Saturation field of competing exchange on a modulated square lattice, J = (1, −1, 0.8, 0.4)

Spins 1/2 sit on an infinite square lattice with a periodic pattern of couplings. Its 2D cell has four sites (A, B1, B2, C), and B1(−1,0) is B1 shifted by (−1,0) cells. Each cell's eight bonds form four symmetry classes:
class 1, J₁ = 1: A–B1, A–B2 (making three-site paths)
class 2, J₂ = −1: A–B1(−1,0), A–B2(1,0) (making three-site paths)
class 3, J₃ = 0.8: B1–C, B2–C(0,−1) (making three-site paths)
class 4, J₄ = 0.4: B1–C(1,0), B2–C(−1,−1) (making three-site paths)
H = Σ J Sᵢ·Sⱼ − h Σ Sᶻᵢ counts each bond once, with ħ = 1. Bound h*, the least h at which the fully polarized state is a ground state.

Bounds are rounded outwards (lower ones down, upper ones up). Gaps come from the printed bounds.

Let p₁, p₂, p₃, p₄ average the singlet projector Π = 1/4 − S·S by class, and n average ν = 1/2 − Sᶻ. A cell's energy exceeds the polarized state's by −2p₁ + 2p₂ − 1.6 p₃ − 0.8 p₄ + 4hn. Since 0 ≤ Πᵢⱼ ≤ νᵢ + νⱼ, and the antiferromagnetic couplings sum to 2 at A, 2.2 at B1 and 2.4 at C, h* ≤ 2.4.

Give a magnon, or one flipped spin, the amplitudes u = 9, −8, −8, 5 on A, B1, B2, C, changing sign with each step along the first axis. A bond's Π is then (Δu)²/2, and by class Σ(Δu)² is 2 × 17² = 578, 2 × 1² = 2, 2 × 13² = 338 and 2 × 3² = 18. So h* ≥ (578 − 2 + 0.8 × 338 + 0.4 × 18)/(2 × 234) = 1067/585 > 1.823.

This optimized state lies below the polarized one for h under its entry, by interval arithmetic.
state | h* ≥
one magnon, with Bloch phases (180°, 0°) per cell | 1.824
A search for compact bound states of two, three or four magnons found none that beats one magnon.

Spread the coefficients of −2p₁ + 2p₂ − 1.6 p₃ − 0.8 p₄ + 4hn over a cluster to make an operator W, perhaps with added terms whose weights cancel over equivalent places. If W ≥ 0, then summing its symmetry copies shows that no state lies below the polarized one, so h* ≤ h. Here is one of 12 clusters tried with tuned weights, the best trade-off of bound and simplicity in its size range:
I, B1 with its four neighbours and one further site: B1, A, A(1,0), C, C(1,0), B1(−1,0)
The table has the best h at which a search by Newton's method certified each, to 0.001, with the number of free weights in brackets.
cluster | sites | equal weights | tuned weights | added pair terms | added three-site terms | gap relative to 1.824 | seconds
I | 6 | 3.400 | 1.825 (5) | 1.825 (11) | 1.825 (15) | 0.055% | 0.5

At h = 1.83, number the sites of I from 1 to 6 and share out these weights evenly:
Π, class 1, total −2: −2 over 1–2
Π, class 2, total 2: 0.16 over 1–3; 1.84 over 2–6
Π, class 3, total −1.6: −1.6 over 1–4
Π, class 4, total −0.8: 0 over 1–5; −0.8 over 4–6
ν, A sites, total 1.83: 1.83 over 2; 0 over 3
ν, B sites, total 3.66: 3.42 over 1; 0.24 over 6
ν, C sites, total 1.83: 1.82 over 4; 0.01 over 5
With 1 to 6 flipped spins, W's lowest levels are 0.0029, 0.013, 0.062, 0.16, 1.7, 7.3. Interval Cholesky factorization proves W ≥ 0.0028 outside the polarized state, where it vanishes, so h* ≤ 1.83. The table's 1.825 comes from a separate certificate at that h, with the weights tuned to seven decimals.

The best upper bound is the table's entry for I with tuned weights, whose certificate isn't printed. So 1.824 ≤ h* ≤ 1.825. The two sides are only 0.001 apart.